Ground-state energy of soft matter in 3 dimensions with the contact repulsion max(0, 1 − r/3)^(3/2)

Identical classical particles lie in 3 dimensions at mean density 1, with the pair energy v(r) = max(0, 1 − r/3)^(3/2). They may coincide. Bound e₀, the infimum of the energy per particle e over all periodic configurations, with any cell and any number of particles in it.

Bounds are rounded outwards (lower ones down, upper ones up). Unless stated otherwise, gaps come from the printed bounds, and shares of the gap are rounded so that they add up.

Poisson summation gives, for any smooth and rapidly falling radial h,
e = [ĥ(0) − h(0)]/2 + ½ Σ n (v − h)(r) + ½ Σ m ĥ(k),
where n is the mean number of partners at distance r, m ≥ 0 is the Bragg intensity at |k| > 0 (1 for each reciprocal vector of a lattice), and transforms use exp(−2πik·x). The first term is Cohn and Kumar's bound if h ≤ v and ĥ ≥ 0. Numerically v̂(0) = 17.234, and v̂ dips to −0.070 at k = 0.44, so h = v isn't allowed. The bcc crystal has its first Bragg shell at 1.122, and putting that at the dip would take (1.122/0.44)³ = 17 particles per site.

The best trial crystal from a wider scan, and four of its rivals, with each pair on a site costing v(0) = 1. Both v and e use the unrounded r, and e covers all shells, with the tail bounded.
crystal | per site | first three r (n) on other sites | v(r) | e, at most
simple hexagonal (c/a = 0.2) | 3 | 0.517 (6), 1.035 (6), 1.552 (6) | 0.753, 0.530, 0.335 | 8.079
fcc | 1 | 1.122 (12), 1.587 (6), 1.944 (24) | 0.495, 0.323, 0.209 | 8.117
ideal hcp | 1 | 1.122 (12), 1.587 (6), 1.833 (2) | 0.495, 0.323, 0.243 | 8.124
simple cubic | 2 | 1.26 (12), 1.782 (24), 2.182 (16) | 0.442, 0.259, 0.142 | 8.140
bcc | 3 | 1.574 (24), 1.817 (18), 2.57 (36) | 0.328, 0.248, 0.0543 | 8.140

A certificate of degree 3. With x = 0.25πr² and y = πk²/0.25, the transform takes x, x², x³ times e⁻ˣ to 1.5 − y, 3.75 − 5y + y², 13.125 − 26.25y + 10.5y² − y³ times 0.25^(−3/2) e⁻ʸ. So
h = (0.925 − 0.191x + 0.481x² − 0.0674x³) e⁻ˣ has
ĥ = 0.25^(−3/2) (1.557625 − 0.44475y − 0.2267y² + 0.0674y³) e⁻ʸ.
Interval arithmetic proves h ≤ v and ĥ ≥ 0. It's nearly tight at r = 0.31 (v = 0.8491, h = 0.8469), r = 3 (v = 0, h = −0.0001672) and k = 0.48 (ĥ = 0.0024). With ĥ(0) = 12.461 it gives e₀ ≥ 5.7.

Higher degrees, verified in the same way, with the best of five widths. Gaps are relative to the correlation energy, 0.538, by which the upper bound undercuts the 8.617 of uncorrelated particles. The shells (uncertified) are the first with a weight over 0.001 in the relaxed optimum, the cheapest n, m ≥ 0 that obey Poisson's formula to that degree. No configuration need have them.
degree | x/πr² | r (n) | k (m) | lower bound | gap | seconds (for that width)
3 | 0.25 | 0.309 (13.7), 2.998 (375) | 0.485 (14.5) | 5.82 | 420% | 0.05
7 | 0.3 | 0.457 (17.8), 2.948 (221) | 0.435 (11.1), 0.757 (18.4) | 7.213 | 161% | 0.05
15 | 0.5 | 0.248 (9.29), 0.591 (8.38), 2.948 (222) | 0.437 (11.4), 0.758 (21.6) | 7.350 | 136% | 0.08
27 | 0.8 | 0.167 (6.06), 0.427 (5.57), 0.668 (3.65) | 0.435 (11), 0.761 (20.4) | 7.398 | 127% | 0.2
41 | 0.5 | 0.165 (7.45), 0.435 (3.93), 0.72 (6.58) | 0.436 (11.1), 0.76 (20.5) | 7.433 | 120% | 0.3
So 7.433 ≤ e₀ ≤ 8.079.

The gap, from unrounded values, shell by shell in the best trial state:
shell | n or m | share of gap
r = 0 | 2 | 4.9%
r = 0.517 | 6 | under 0.1%
r = 1.035 | 6 | 2.6%
k = 0.446 | 6 | 1.9%
k = 0.773 | 6 | under 0.1%
k = 0.893 | 6 | 7.5%
Farther shells supply 83.1%.

The last h also proves e₀ ≥ 7.918ρ − 0.485 at every density ρ. If no two particles are closer than r₀, h ≤ v is only needed beyond it, and degree 41 gives e ≥ 7.586 for r₀ = 0.3, e ≥ 7.813 for r₀ = 0.5 and e ≥ 7.959 for r₀ = 0.7. That isn't enough to prove that particles must cluster.